Delsarte–Yudin bounds for 60 axes on ℝP⁵ with the Gaussian core exp(−6r²)

N = 60 undirected axes in ℝ⁶ act as classical particles. Two at an angle θ have the distance r = sin θ. The energy E sums exp(−6r²) over all 1770 pairs, and E₀ is its minimum.

Bounds are rounded outwards (lower ones down, upper ones up). Gaps come from the printed bounds.

With t = cos²θ, a pair has f(t) = exp(6t − 6). The zonal polynomials of ℝP⁵ are P₁ = (6t − 1)/5, P₂ = (80t² − 48t + 3)/35, P₃ = (112t³ − 120t² + 30t − 1)/21, P₄ = (2304t⁴ − 3584t³ + 1680t² − 240t + 5)/165, … By the addition theorem, each structure factor S_k = 1 + (1/30) Σ_pairs P_k(t) is a sum of squares. For h = Σ c_k P_k,
E = 1800 c₀ − 30 h(1) + Σ_pairs (f − h) + 30 Σ_(k≥1) c_k S_k,
so E₀ ≥ 1800 c₀ − 30 h(1) if h ≤ f and c₁, c₂, … ≥ 0.

Where should h touch f? The uniform moments are ⟨t^j⟩ = 1/6, 1/16, 1/32, 7/384, … If S₁ to S_m vanished, a particle's 59 partners would have Σ t^j = 60⟨t^j⟩ − 1 = 9, 11/4, 7/8, 3/32, … up to j = m. Rule m, the Gauss or Radau quadrature for these sums, puts w partners at each root t of a polynomial. As f's derivatives are nonnegative, its Hermite interpolant there is an h ≤ f. Each has c_k ≥ 0, and proves E₀ ≥ 30 Σ w f. The last column is the rule's own 1 + Σ w P_(m+1)(t), which no real configuration can make negative. All entries are calculated from the unrounded t and w.
m | polynomial | t (w) | f(t) | lower bound | S_(m+1)
1 | 59t − 9 | 0.153 (59) | 0.006190 | 10.95 | −3.1
2 | t(36t − 11) | 0 (29.55), 11/36 (29.45) | 0.002479, 0.01550 | 15.896 | −0.19
3 | 260t² − 86t + 1 | 0.012 (31.97), 0.319 (27.03) | 0.002665, 0.01678 | 16.159 | 2.6
At m = 4, the rule has a root outside (0, 1). Rule 3 has S₅ = 0.28, S₆ = 0.73, S₇ = 1.5, S₈ = 0.80, S₉ = 0.90, and nothing negative up to k = 16, so by duality those degrees add nothing.

For an explicit h of degree 3, round the nodes to 0.01, 0.01, 0.32, 0.32 (doubled where h is tangent). Calculated unrounded and shown to 6 decimals, f's divided differences are
order 0: 0.002632, 0.002632, 0.016907, 0.016907
order 1: 0.015792, 0.04605, 0.101445
order 2: 0.097605, 0.178694
order 3: 0.261575
h = 0.002632 + 0.015792(t − 0.01) + 0.097605(t − 0.01)² + 0.261575(t − 0.01)²(t − 0.32)
= 0.002475 + 0.01554t + 0.00867t² + 0.261575t³
= 0.013782 + 0.099027 P₁ + 0.126406 P₂ + 0.049045 P₃.
Here f − h = (t − 0.01)²(t − 0.32)² f⁽⁴⁾(ξ)/24 ≥ 0, h(1) = 0.28826 and E₀ ≥ 16.15.

The best of 1000 numerical descents has, numerically, 3 kinds of site (24 + 24 + 12). Its pairs lie at t = 0 (×450), 0.001 (×192), 0.006 (×96), 0.023 (×12), 0.055 (×72), 0.070 (×96), 0.212 (×144), 1/4 (×240), 0.280 (×12), 0.325 (×48), 0.331 (×72), 0.364 (×192), 0.382 (×144), where f = 0.002479, 0.002496, 0.002565, 0.002842, 0.003455, 0.003774, 0.008858, 0.01111, 0.01332, 0.01739, 0.01808, 0.02205, 0.02458 (at the unrounded t). Its verified energy gives 16.159 ≤ E₀ ≤ 16.498. Random positions average 31.55, so the correlation energy (the amount that the upper bound saves) is 15.05. Relative to the correlation energy, the gap is 37% at degree 1, 4.0% at 2 and 2.3% at 3.

Of the remaining gap of 0.339, Σ (f − h) supplies 39.2% (all shares are uncertified, and from unrounded values). Here the trial's pairs are assigned to the relaxed optimum's nearest shell in t:
r | partners, relaxed | partners, trial | share of gap
0.825 | 27.0 | 28.4 | 35.4%
0.994 | 32.0 | 30.6 | 3.8%
The S_k supply 60.8%. Forbidding P_k at degree 3 adds the last column to the relative gap. A 0 means zero within the solvers' tolerance.
k | c_k | relaxed S_k | trial S_k | share of gap | loss
1 | 0.0990 | 0 | 0.0044 | 3.9% | 74%
2 | 0.126 | 0 | 0.0040 | 4.5% | 35%
3 | 0.0491 | 0 | 0.12 | 52.4% | 1.7%

No slack term can exceed the gap, so a ground state has every r ≥ 0.31 (by interval bounds on the last f − h; the trial's least is 0.786) and S₁ ≤ 0.339/(30c₁) ≤ 0.12.